Contact forces on a line: energy bounds for ABCD with masses 1 : 3 : 4 : 3

Particles on a continuous line, at zero total momentum, have H = Σpᵢ²/2mᵢ − Σgᵢⱼ δ(xᵢ − xⱼ), with ħ = 1, masses m_A = 1, m_B = 3, m_C = 4 and m_D = 3, and couplings g_AB = 2, g_AC = 4, g_AD = 1, g_BC = −1, g_BD = 2 and g_CD = 3. Bound the bottom E of the spectrum of ABCD, and test its stability.

Bounds given as decimals are rounded outwards (lower ones down, upper ones up), and decimal values of ε down. Percentages come from the printed numbers.

Pairs. If the kinetic energy is shared out as Σaᵢⱼpᵢⱼ², with pᵢⱼ conjugate to xᵢ − xⱼ, each attractive pair contributes at least −g²/4a. With μ the reduced mass, the naive a = 1/(6μ) drops the pairs' overall motion, and Hall and Post's a = (mᵢ + mⱼ)/(2μΣm) does not. Their optimized version also mixes spectators' momenta into each pᵢⱼ (particles are numbered alphabetically). Percentages are gaps to the best upper bound, relative to its size.
The attractive pairs AB, AC, AD, BD and CD get a = (2/9, 5/24, 2/9, 1/9, 7/72) and E ≥ −9/2 − 96/5 − 9/8 − 9 − 162/7 ≥ −56.97 (157%), or a = (8/33, 25/88, 8/33, 2/11, 49/264) and E ≥ −33/8 − 352/25 − 33/32 − 11/2 − 594/49 ≥ −36.86 (66%). With p₁₂ = (p₁ − p₂)/2 − (7/458)p₃ − (41/458)p₄, p₁₃ = (p₁ − p₃)/2 − (9/41)p₂ − (105/328)p₄, p₁₄ = (p₁ − p₄)/2 − (79/382)p₂ − (39/191)p₃, p₂₄ = (p₂ − p₄)/2 − (19/150)p₁ − (71/300)p₃ and p₃₄ = (p₃ − p₄)/2 + (27/172)p₁ − (7/172)p₂, the shares can be a = (0.27010, 0.45879, 0.12607, 0.21978, 0.24905), rounded down, and E ≥ −27.99 (26%).

Orderings. Cut space into the orderings of the particles, and split each contact's g into shares y and y′ for the two orderings that meet there. In one ordering, give the particles numbers u that step up by y from left to right. Completing the squares |∂ᵢΨ + 2mᵢuᵢΨ|², with Σmu shifted to 0, absorbs those shares and leaves the energy ε = −2[Σmu² − (Σmu)²/Σm], so E ≥ min ε. One choice is y = g/2. Another is Barta's, 2mᵢuᵢ = −∂ᵢ ln ψ for ψ = exp(−Σκᵢⱼ|xᵢ − xⱼ|) with κ = μg, and then ε is ψ's local energy. Mirror images are counted together.
Here κ = 3/2 (AB), 16/5 (AC), 3/4 (AD), −12/7 (BC), 3 (BD) and 36/7 (CD).
ordering | ε for y = g/2 | 2mu from ψ | its ε
ABCD | −10 | −109/20, 3/14, −128/35, 249/28 | −29.72
ABDC | −350/11 | −109/20, 3/14, −39/28, 232/35 | −20.68
ACBD | −113/11 | −109/20, −8/35, −45/14, 249/28 | −29.77
ACDB | −449/11 | −109/20, −8/35, 81/28, 39/14 | −17.55
ADBC | −53/11 | −109/20, −207/28, 87/14, 232/35 | −35.89
ADCB | −125/11 | −109/20, −207/28, 352/35, 39/14 | −37.90
BACD | −746/11 | −39/14, −49/20, −128/35, 249/28 | −19.15
BADC | −350/11 | −39/14, −49/20, −39/28, 232/35 | −10.12
BCAD | −25 | −39/14, −352/35, 79/20, 249/28 | −1711/49
BDAC | −509/11 | −39/14, −81/28, −19/20, 232/35 | −8.64
CABD | −680/11 | −232/35, 19/20, −45/14, 249/28 | −20.85
CBAD | −80/11 | −232/35, −87/14, 79/20, 249/28 | −32.92
Halving is limited by BACD, where u = (0, 1, 3, 9/2) and E ≥ −2[391/4 − (53/2)²/11] = −746/11 (206%). Barta's choice is limited by ADCB, and gives E ≥ −37.90 (71%).

Best shares. Maximizing min ε, with y + y′ ≥ g at each contact, is a convex problem, whose solution is rounded here. The last column compares its multipliers with the orderings' probabilities in the best one-term trial state, each rounded so that they add up to 1.
ordering | y | ε | probability
ABCD | 2.52, −0.51, 1.69 | −22.95 | 0.103 / 0.087
ABDC | 2.18, 0.1, 1.31 | −22.90 | 0.092 / 0.089
ACBD | 2.42, −0.49, 1.76 | −22.83 | 0.093 / 0.079
ACDB | 2.17, 1.12, 0.24 | −23.00 | 0.135 / 0.156
ADBC | 1.27, 1.9, −0.42 | −22.94 | 0.065 / 0.050
ADCB | 1.26, 1.88, −0.58 | −22.83 | 0.124 / 0.096
BACD | −0.52, 1.49, 1.46 | −22.88 | 0.087 / 0.104
BADC | −0.18, 0.96, 1.54 | −22.98 | 0.074 / 0.106
BCAD | −0.6, 2.51, −0.26 | −22.90 | 0.073 / 0.058
BDAC | 0.5, 0.04, 1.83 | −22.89 | 0.067 / 0.096
CABD | 1.58, −0.52, 1.5 | −22.92 | 0.049 / 0.049
CBAD | −0.4, 2.52, −0.27 | −22.88 | 0.038 / 0.030
So E ≥ −23.00, and with six decimals in y, E ≥ −22.91 (3.2%, 0.09 s).

Upper bounds. The state exp(−Σ c × gap between neighbours) is continuous if each rate c depends only on the two groups that the gap separates, and an ordering then has weight Π1/c, as does its mirror image.
Barta's ψ has c = 109/20 (A|BCD), 39/14 (B|ACD), 232/35 (C|ABD), 249/28 (D|ABC), 733/140 (AB|CD), 159/28 (AC|BD) and 899/70 (AD|BC), and the weighted mean of its unrounded ε gives E ≤ −20.36. Rates (5.1, 4.3, 8.3, 8.5, 6.7, 7.4, 12) give −21.83, and a sum of six such terms gives −22.19 (9.9 s).

Result. The same method bounds the fragments, whose energies are the break-up thresholds. For the whole cluster, −22.91 ≤ E ≤ −22.19. The thresholds obey E(ACD) ≥ −16.74, E(BCD) ≥ −10.00, E(BD) + E(AC) ≥ −9.40 and E(CD) + E(AB) ≥ −9.22, and the rest are no lower than the last, so ABCD is stable by at least 5.4.